Delsarte–Yudin and Cohn–Woo three-point bounds for 27 axes on ℝP⁴ with the Gaussian core exp(−3r²)

N = 27 undirected axes in ℝ⁵ act as classical particles. Two at an angle θ have the distance r = sin θ. The energy E sums exp(−3r²) over all 351 pairs, and E₀ is its minimum.

Bounds are rounded outwards (lower ones down, upper ones up). The percentages that pairs and triples leave or close come from the printed bounds, and shares of the slack are rounded so that they add up.

With t = cos²θ, a pair has f(t) = exp(3t − 3). The zonal polynomials of ℝP⁴ are P₁ = (5t − 1)/4, P₂ = (21t² − 14t + 1)/8, P₃ = (429t³ − 495t² + 135t − 5)/64, P₄ = (2431t⁴ − 4004t³ + 2002t² − 308t + 7)/128, … By the addition theorem, each structure factor S_k = 1 + (2/27) Σ_pairs P_k(t) is a sum of squares. For h = Σ c_k P_k,
E = 364.5 c₀ − 13.5 h(1) + Σ_pairs (f − h) + 13.5 Σ_(k≥1) c_k S_k,
so E₀ ≥ 364.5 c₀ − 13.5 h(1) if h ≤ f and c₁, c₂, … ≥ 0.

Where should h touch f? The uniform moments are ⟨t^j⟩ = 1/5, 3/35, 1/21, … If S₁ to S_m vanished, a particle's 26 partners would have Σ t^j = 27⟨t^j⟩ − 1 = 22/5, 46/35, 2/7, … up to j = m. Rule m, the Gauss or Radau quadrature for these sums, puts w partners at each root t of a polynomial. As f's derivatives are nonnegative, its Hermite interpolant there is an h ≤ f. Each has c_k ≥ 0, and proves E₀ ≥ 13.5 Σ w f. The last column is the rule's own 1 + Σ w P_(m+1)(t), which no real configuration can make negative. All entries are calculated from the unrounded t and w.
m | polynomial | t (w) | f(t) | lower bound | S_(m+1)
1 | 65t − 11 | 0.169 (26) | 0.08272 | 29.03 | −1.5
2 | t(77t − 23) | 0 (11.27), 0.299 (14.73) | 0.04979, 0.1220 | 31.831 | 0.72
At m = 3, 63t² − 7t − 2 has a root outside (0, 1). Rule 2 has S₄ = 2.3, S₅ = −0.20, S₆ = 1.4, S₇ = 1.2, S₈ = 0.92. Imposing S_k ≥ 0 up to k = 14 gives 31.863.

For an explicit h of degree 2, round the nodes to 0, 0.3, 0.3 (doubled where h is tangent). Calculated unrounded and shown to 5 decimals, f's divided differences are
order 0: 0.04979, 0.12246, 0.12246
order 1: 0.24223, 0.36737
order 2: 0.41713
h = 0.04979 + 0.24223t + 0.41713t(t − 0.3)
= 0.04979 + 0.11709t + 0.41713t²
= 0.10896 + 0.31614 P₁ + 0.15891 P₂.
Here f − h = t(t − 0.3)² f⁽³⁾(ξ)/6 ≥ 0, h(1) = 0.58401 and E₀ ≥ 31.83.

Could real particles follow rule 2? Call its shells A, B. The polynomials ℓ_a = Σ ℓ_ak P_k that are 1 on shell a and 0 on the others are 0.3304 − 2.6783 P₁, 0.6696 + 2.6783 P₁. Sums of their products would be uniform averages, so a pair in shell c, at t, would carry 27 Σ ℓ_ak ℓ_bk P_k(t)/n_k − ℓ_a(1)δ_bc − ℓ_b(1)δ_ac triangles with the other sides a and b, where n_k = 1, 14 counts harmonics. The table uses the unrounded t and ℓ.
ab on c | Gram determinant (best signs) | count
AA on A | 1 | 4.185
AB on A | 0.701 | 6.084
BB on A | 0.403 | 8.646
AA on B | 0.701 | 4.655
AB on B | 0.403 | 6.615
BB on B | 0.43 | 7.116
The counts aren't all integers.

For three distinct particles x, y, z let u = x·y, v = x·z, p = y·z − uv and q = (1 − u²)(1 − v²). The zonal polynomials of the azimuths about x become Q₀ = 1, Q₁ = p, Q₂ = (4p² − q)/3, Q₃ = 2p³ − pq, Q₄ = (16p⁴ − 12p²q + q²)/5, Q₅ = (16p⁵ − 16p³q + 3pq²)/3, … Averaged over triples, for i, j of the parity of k, M_k[i, j] = 25⟨u^i v^j Q_k⟩ + ⟨u^(i+j) (1 − u²)^k⟩ is positive semidefinite, by the same addition theorem, and the Gram determinant requires q ≥ p². A semidefinite program adds this up to total degree D, and interval arithmetic verifies its bound (D = 24 lost precision and is left out).
D | moments | nearest shells t (w) with w > 0.06, uncertified | lower bound | seconds
8 | 14 | 0.01 (11.8), 0.3 (14.2) | no gain | 0.2
12 | 33 | 0 (9.6), 0.05 (2.4), 0.31 (14) | 31.874 | 0.3
16 | 63 | 0.0002 (8.4), 0.05 (3.8), 0.22 (2.1), 0.32 (11.8) | 31.924 | 1.1
20 | 107 | 0.002 (9.8), 0.1 (3.4), 0.32 (12.8) | 31.931 | 5.0

The best of 1000 numerical descents has, numerically, 12 kinds of site, with t from 0 to 0.428. Its verified energy gives 31.931 ≤ E₀ ≤ 32.068. Random positions average 41.372, so the correlation energy (the amount that the upper bound saves) is 9.304. Pairs alone leave 2.2% of the correlation energy. Triples close 0% of that at D = 8, 5.4% at D = 12, 29.8% at D = 16 and 33.2% at D = 20, leaving 1.5%.

At D = 16 the gain over pairs (uncertified) falls to 88% without q ≥ p², 93% without M₀, 30% without M₁, 11% without M₂, 19% without M₃, 70% without M₄ and 57% without M₅. These tests don't cover the other constraints. At D = 20, S₁ to S₆ are 0.00024, 0.0040, 0.82, 2.0, 0.17, 1.1 in the relaxed optimum and 0.00064, 0.0093, 0.96, 1.7, 0.49, 1.0 in the trial. On the trial, the certificate's slack comes from M₅ (28%), penalized triangles (27%), M₂ (14%), M₄ (13%), M₃ (11%) and smaller terms (7%).